Consistent marginals for a spin-½ chain with XZX, XZ and ZZ terms

Each site n ∈ ℤ has a spin ½, with Pauli matrices Xₙ, Yₙ, Zₙ, and

H = Σₙ [XₙZₙ₊₁Xₙ₊₂ + 0.75 XₙZₙ₊₁ + 0.5 ZₙZₙ₊₁].

Bound the ground-state energy per site, e, by requiring a cluster's density matrix to look translation invariant.

Gaps and percentages come from the printed, rounded numbers, unless stated otherwise.

On sites 1, 2, 3, sharing each term equally among its copies gives

K = X₁Z₂X₃ + (3/8) (X₁Z₂ + X₂Z₃) + (1/4) (Z₁Z₂ + Z₂Z₃),

whose translates add up to H. The lowest of the 8 levels of K is −1.6043. The lowest is a root of 1024λ⁴ − 2880λ² + 629. So e ≥ −1.605 (bounds are verified and rounded outwards). Averaged over translations, the true state has the same reduced density matrix (marginal) on sites 1, 2 and on 2, 3, and minimizing ⟨K⟩ under that condition raises the bound to −1.341. To see what matters, each row below requires one more operator to have the same mean on all its copies in the cluster. Each was picked for its gain and simplicity, from up to 13 tried at that step.

operator | copies' means in the previous optimal density matrix | e ≥ | part of the full gain so far | lost if only this row is dropped (from unrounded values)
Xₙ | 0.00, 0.00, 0.64 | −1.511 | 36% | 97%
XₙZₙ₊₁ | −0.24, −0.91 | −1.359 | 93% | 62%
ZₙZₙ₊₁ | −0.39, −0.50 | −1.346 | 98% | 5%

The multipliers of these conditions add terms that cancel between translates. Rounded, they give the certificate

K′ = X₁Z₂X₃ + 0.74 X₁Z₂ + 0.01 X₂Z₃ + 0.46 Z₁Z₂ + 0.04 Z₂Z₃ − 0.02 X₁ − 0.54 X₂ + 0.56 X₃.

The lowest of the 8 levels of K′ is −1.3487. So e ≥ −1.349. The last row's −1.346 uses the multipliers before rounding, and the full −1.341 uses all the conditions, in separate certificates.

On sites 1…4, equal shares give −1.460, and equal marginals on 1, 2, 3 and on 2, 3, 4 give −1.300.

operator | copies' means in the previous optimal density matrix | e ≥ | part of the full gain so far | lost if only this row is dropped (from unrounded values)
Xₙ | 0.78, −0.05, 0.36, 0.64 | −1.390 | 44% | 50%
XₙZₙ₊₁ | −0.36, −0.32, −0.90 | −1.318 | 89% | 54%
ZₙZₙ₊₁ | −0.28, −0.39, −0.41 | −1.307 | 96% | 11%
XₙXₙ₊₁ | 0.14, 0.06, 0.06 | −1.301 | 99% | 4%

Rounded, the multipliers of these conditions give

K″ = 0.5 X₁Z₂X₃ + 0.5 X₂Z₃X₄ + 0.36 X₁Z₂ + 0.37 X₂Z₃ + 0.02 X₃Z₄ + 0.4 Z₁Z₂ + 0.08 Z₂Z₃ + 0.02 Z₃Z₄ − 0.06 X₁ − 0.34 X₂ + 0.06 X₃ + 0.34 X₄ + 0.12 X₁X₂ − 0.12 X₃X₄.

The lowest of the 16 levels of K″ is −1.3092. So e ≥ −1.310. The last row's −1.301 uses the multipliers before rounding, and the full −1.300 uses all the conditions, in separate certificates.

Matrix-product states of bond dimension χ give e ≤ −1.242 (χ = 2), −1.2514 (χ = 4) and −1.2515 (χ = 8 to 32). The best product state found has −0.9722, so the correlation energy is about 0.2793. The table's three lower bounds impose no condition, equal means for the terms of H, and equal marginals. The gap from the third to −1.2515 is given relative to the correlation energy.

cluster | states | no condition | terms of H | marginals | gap | time
1, 2, 3 | 8 | −1.605 | −1.603 | −1.341 | 32% | 0.3 s
1…4 | 16 | −1.460 | −1.345 | −1.300 | 17% | 0.01 s
1…5 | 32 | −1.392 | −1.300 | −1.2575 | 2.1% | 0.02 s
1…6 | 64 | −1.363 | −1.281 | −1.2540 | 0.90% | 0.09 s
1…7 | 128 | −1.344 | −1.269 | −1.2528 | 0.47% | 2 s

Hence −1.2528 ≤ e ≤ −1.2515. The lower bound comes from the marginals on sites 1…7, by a separate certificate that is not printed. On sites 1…7, operators outside H close 93% of the gap left at −1.269.

uncertified mean | optimum on 3 spins | on 7 | trial state
XₙZₙ₊₁Xₙ₊₂ | −0.749 | −0.827 | −0.831
XₙZₙ₊₁ | −0.530 | −0.451 | −0.450
ZₙZₙ₊₁ | −0.388 | −0.175 | −0.167
Xₙ | 0.379 | 0.439 | 0.441

The optimum has entropy 0.60 bits on sites 1, 2, 3 but 1.10 on 1, 2, a drop that no translation-invariant state can have. On 1…7 the drop is 0.35 bits.

With coefficient g on O = ZₙZₙ₊₁, equal marginals within sites 1…6 and freshly optimized trial states with χ ≤ 16 give:

g | e ≥ | e ≤ | product state | gap | ⟨O⟩ at the optimum | in the trial state
0.25 | −1.22225 | −1.22175 | −0.89999 | 0.16% | −0.077 | −0.073
0.5 | −1.2540 | −1.2515 | −0.9722 | 0.90% | −0.179 | −0.167
0.75 | −1.3145 | −1.3062 | −1.0875 | 3.8% | −0.311 | −0.275
1 | −1.413 | −1.391 | −1.241 | 15% | −0.478 | −0.418
1.5 | −1.734 | −1.713 | −1.633 | 26% | −0.776 | −0.807